Charge transfer with three strictly correlated electrons on 8 sites of a simple cubic lattice

A finite lattice model has three electrons, at most one per site. The sites are A (1,0,0), B (1,1,0), C (0,2,0), D (1,2,0), E (0,0,1), F (1,0,1), G (0,1,1), H (1,1,1). The Coulomb pair energy 36/r is rounded to w = 36, 25, 21, 18, 16, 15 at squared distances r² = 1, 2, 3, 4, 5, 6. For 0 ≤ x ≤ 0.7 the mean occupations are ρ = A 0.7 − x, B 0.6, C 0.5, D 0.6, E x, F 0.3, G 0.1, H 0.2. A plan is a mixture of configurations (lists of occupied sites) with these means, and V(x) is the least mean repulsion of any plan.

The pair energies are
   B  C  D  E  F  G  H
A 36 16 18 25 36 21 25
B    25 36 21 25 25 36
C       36 16 15 25 21
D          15 16 21 25
E             36 36 25
F                25 36
G                   36

Lower bounds. For a potential u on the sites, let c be the least of repulsion minus summed u over the 56 configurations. Averaging over a plan gives V(x) ≥ c + Σ u_i ρ_i(x), a line of slope u_E − u_A. Each u below is optimal at the stated x, and a configuration that attains c is in brackets.
1. At x = 0, u = (17, 31, 12, 24, 0, 5, 2, 10) has c = 77 − 60 = 17 (ABC) and Σuρ = 54.6 − 17x, so V ≥ 71.6 − 17x.
2. At x = 0.7, u = (1, 15, 7, 17, 0, 3, 2, 8) has c = 58 − 18 = 40 (ADE) and Σuρ = 26.1 − x, so V ≥ 66.1 − x.
3. Lines 1 and 2 cross at x ≈ 0.34, where u = (6, 20, 12, 22, 0, 3, 2, 10) has c = 70 − 40 = 30 (ACD) and Σuρ = 38.5 − 6x, so V ≥ 68.5 − 6x.
4. Lines 1 and 3 cross at x ≈ 0.28, where u = (15, 29, 12, 22, 0, 3, 2, 10) has c = 77 − 56 = 21 (ABC) and Σuρ = 50.2 − 15x, so V ≥ 71.2 − 15x.
5. Lines 2 and 3 cross at x = 0.48, where u = (3, 17, 9, 19, 0, 3, 2, 10) has c = 58 − 22 = 36 (ADE) and Σuρ = 31.3 − 3x, so V ≥ 67.3 − 3x.

Upper bounds. At both ends, and wherever the highest line changes, a plan attains it:
x = 0: 0.3 ABC + 0.2 ADH + 0.2 BDF + 0.1 ACD + 0.1 ADG + 0.1 BCF costs 0.3·77 + 0.2·68 + 0.2·77 + 0.1·70 + 0.1·60 + 0.1·65 = 71.6.
Lines 1 and 4, x = 0.4/2 = 0.2: 0.3 BCF + 0.2 ADH + 0.2 BDE + 0.1 ABC + 0.1 ACD + 0.1 ADG costs 0.3·65 + 0.2·68 + 0.2·72 + 0.1·77 + 0.1·70 + 0.1·60 = 68.2.
Lines 4 and 3, x = 2.7/9 = 0.3: 0.3 BCF + 0.2 ADH + 0.2 BDE + 0.1 ACD + 0.1 ADG + 0.1 BCE costs 0.3·65 + 0.2·68 + 0.2·72 + 0.1·70 + 0.1·60 + 0.1·62 = 66.7.
Lines 3 and 5, x = 1.2/3 = 0.4: 0.2 ADH + 0.2 BCE + 0.2 BCF + 0.2 BDE + 0.1 ADG + 0.1 CDF costs 0.2·68 + 0.2·62 + 0.2·65 + 0.2·72 + 0.1·60 + 0.1·67 = 66.1.
Lines 5 and 2, x = 1.2/2 = 0.6: 0.2 BCE + 0.2 BCF + 0.2 BDE + 0.2 DEH + 0.1 ADG + 0.1 CDF costs 0.2·62 + 0.2·65 + 0.2·72 + 0.2·65 + 0.1·60 + 0.1·67 = 65.5.
x = 0.7: 0.3 BCE + 0.2 BDE + 0.2 DEH + 0.1 BCF + 0.1 CDF + 0.1 DFG costs 0.3·62 + 0.2·72 + 0.2·65 + 0.1·65 + 0.1·67 + 0.1·62 = 65.4.
Mixing neighbouring plans attains it in between, so V is exact throughout. Its greatest sag below its end-to-end chord is 2.24, and relative to that the largest gap was 30% with 2 lines and 11% with 3 or 4.

At a kink two potentials are optimal, so their difference stops a combination of counts n from fluctuating:
x | slope | in every optimal plan
0.2 | −17 → −15 | n(CEGH) = 1
0.3 | −15 → −6 | n(AB) = 1
0.4 | −6 → −3 | n(EFGH) = 1
0.6 | −3 → −1 | n(EFG) = 1
For any bias b between −15 and −6, V(x) − bx is least at x = 0.3.